Replacing the long-range repulsion in a 10-dot piece of the triangular lattice by a short-range lower bound

The dots, with one orbital each, lie on a triangular grid:

 1   2   3   4
   5       6   7   8
         9  10

The 14 nearest-neighbour bonds are 1–2–3–4, 6–7–8, 9–10, 1–5, 2–5, 3–6, 4–6, 4–7, 6–9, 6–10 and 7–10. The Hamiltonian is H = −t Σ hᵢⱼ + U Σ nᵢ↑nᵢ↓ + Σ Vᵢⱼnᵢnⱼ, where hᵢⱼ = Σσ (c†ᵢσ cⱼσ + h.c.) hops along a bond. Here t = 1 and U = 6, so energies are in units of t. The last sum has each pair of dots once. At r spacings apart, Vᵢⱼ is 1.6/r rounded to 0.01.

E₀ is the lowest energy of this finite extended Hubbard model with four electrons. How much of the repulsion can a short-range model keep, while staying below it as an operator?

Bounds are rounded outwards (lower ones down, upper ones up), and the uniform repulsion W is rounded down. Errors come from the printed numbers.

Up to one-body terms the repulsion is ½Σᵢⱼ Vᵢⱼnᵢnⱼ, with Vᵢᵢ = U. Some of its rows are:
dot 1: 6.00, 1.60, 0.80, 0.53, 1.60, 0.60, 0.44, 0.35, 0.60, 0.46
dot 2: 1.60, 6.00, 1.60, 0.80, 1.60, 0.92, 0.60, 0.44, 0.80, 0.60
dot 3: 0.80, 1.60, 6.00, 1.60, 0.92, 1.60, 0.92, 0.60, 0.92, 0.80
dot 4: 0.53, 0.80, 1.60, 6.00, 0.60, 1.60, 1.60, 0.92, 0.80, 0.92
dot 5: 1.60, 1.60, 0.92, 0.60, 6.00, 0.80, 0.53, 0.40, 0.92, 0.60
dot 6: 0.60, 0.92, 1.60, 1.60, 0.80, 6.00, 1.60, 0.80, 1.60, 1.60
dot 7: 0.44, 0.60, 0.92, 1.60, 0.53, 1.60, 6.00, 1.60, 0.92, 1.60
dot 8: 0.35, 0.44, 0.60, 0.92, 0.40, 0.80, 1.60, 6.00, 0.60, 0.92

Put xᵢ = nᵢ − ρᵢ, with ρ = (0.6, 0.57, 0.3, 0.3, 0.53, 0.43, 0.46, 0.21, 0.22, 0.38) rounded from the density of H's numerical ground state, so that Σxᵢ = 0; all eigenvalues below are on such neutral vectors. If V − W is positive semidefinite on them, dropping ½x·(V − W)x can only lower the energy. This is Onsager's argument, and it leaves the repulsion W and a one-body potential. The simpler model's ground state, tried in the full H, also gives an upper bound. A uniform on-site W can be as large as V's least eigenvalue, 3.793, whose charge pattern is (0.11, −0.33, 0.48, −0.30, 0.04, −0.39, 0.54, −0.20, 0.22, −0.18). With W = 3.79, the dropped term's mean in H's numerical ground state is spread over V's eigenvectors as follows.

eigenvalue v | ⟨x²⟩ along it | ½(v − 3.79)⟨x²⟩
3.793 | 0.3584 | 0.001
4.017 | 0.3679 | 0.042
4.089 | 0.3474 | 0.052
4.337 | 0.3922 | 0.107
4.478 | 0.3405 | 0.117
4.676 | 0.2816 | 0.125
5.904 | 0.1981 | 0.209
5.944 | 0.1972 | 0.212
7.917 | 0.0748 | 0.154

A small semidefinite program then chooses, for each of three ranges, a W that is positive semidefinite on neutral vectors and makes that mean nearly least, and V − W ⪰ 0 is checked exactly after rounding. The longest-ranged W is not shown. The table has each entry where some W isn't 0.

dot or pair | V | W on-site | W up to one bond
1 | 6.00 | 4.19 | 5.41
2 | 6.00 | 4.03 | 4.83
3 | 6.00 | 3.38 | 4.70
4 | 6.00 | 4.27 | 4.89
5 | 6.00 | 4.39 | 4.91
6 | 6.00 | 3.90 | 4.84
7 | 6.00 | 3.31 | 4.75
8 | 6.00 | 4.83 | 4.82
9 | 6.00 | 3.98 | 4.86
10 | 6.00 | 4.14 | 5.07
1–2 | 1.60 | 0 | 0.82
1–5 | 1.60 | 0 | 0.85
2–3 | 1.60 | 0 | 0.47
2–5 | 1.60 | 0 | 0.60
3–4 | 1.60 | 0 | 0.58
3–6 | 1.60 | 0 | 0.53
4–6 | 1.60 | 0 | 0.54
4–7 | 1.60 | 0 | 0.51
6–7 | 1.60 | 0 | 0.54
6–9 | 1.60 | 0 | 0.60
6–10 | 1.60 | 0 | 0.68
7–8 | 1.60 | 0 | 0.60
7–10 | 1.60 | 0 | 0.57
9–10 | 1.60 | 0 | 0.75

Each interacting model's energy is certified by Cholesky factorization in every spin sector, in about 0.3 s. The best determinant found, which breaks spin symmetry with |n↑ − n↓| up to 0.57, gives −3.163, which is 0.684 above the last row's upper bound. Errors are measured from that bound, as shares of this correlation energy.

W | largest eigenvalue of V − W | dropped term's mean in H's state | Σ⟨nᵢ↑nᵢ↓⟩ in the simpler model | E₀ ≥ | E₀ ≤ | lower bound's error
none (Hartree) | 7.92 | 5.867 | 0.98 | −11.689 | 3.487 | 1146%
uniform on-site | 4.13 | 1.019 | 0.13 | −5.048 | −3.505 | 176%
on-site | 3.85 | 0.729 | 0.16 | −4.658 | −3.718 | 119%
up to one bond | 1.60 | 0.211 | 0.16 | −4.076 | −3.819 | 33%
up to two bonds | 0.36 | 0.070 | 0.17 | −3.918 | −3.846 | 10%
all of V | 0.00 | 0.000 | 0.17 | −3.848 | −3.847 | –

Cutting V off in the fluctuations x, while keeping the one-body potential, isn't safe. Taking U alone or U and the bonds' Vᵢⱼ as W leaves least eigenvalues of −2.21 and −2.33 in V − W, and gives energies of about −2.099 and −3.658, both above E₀.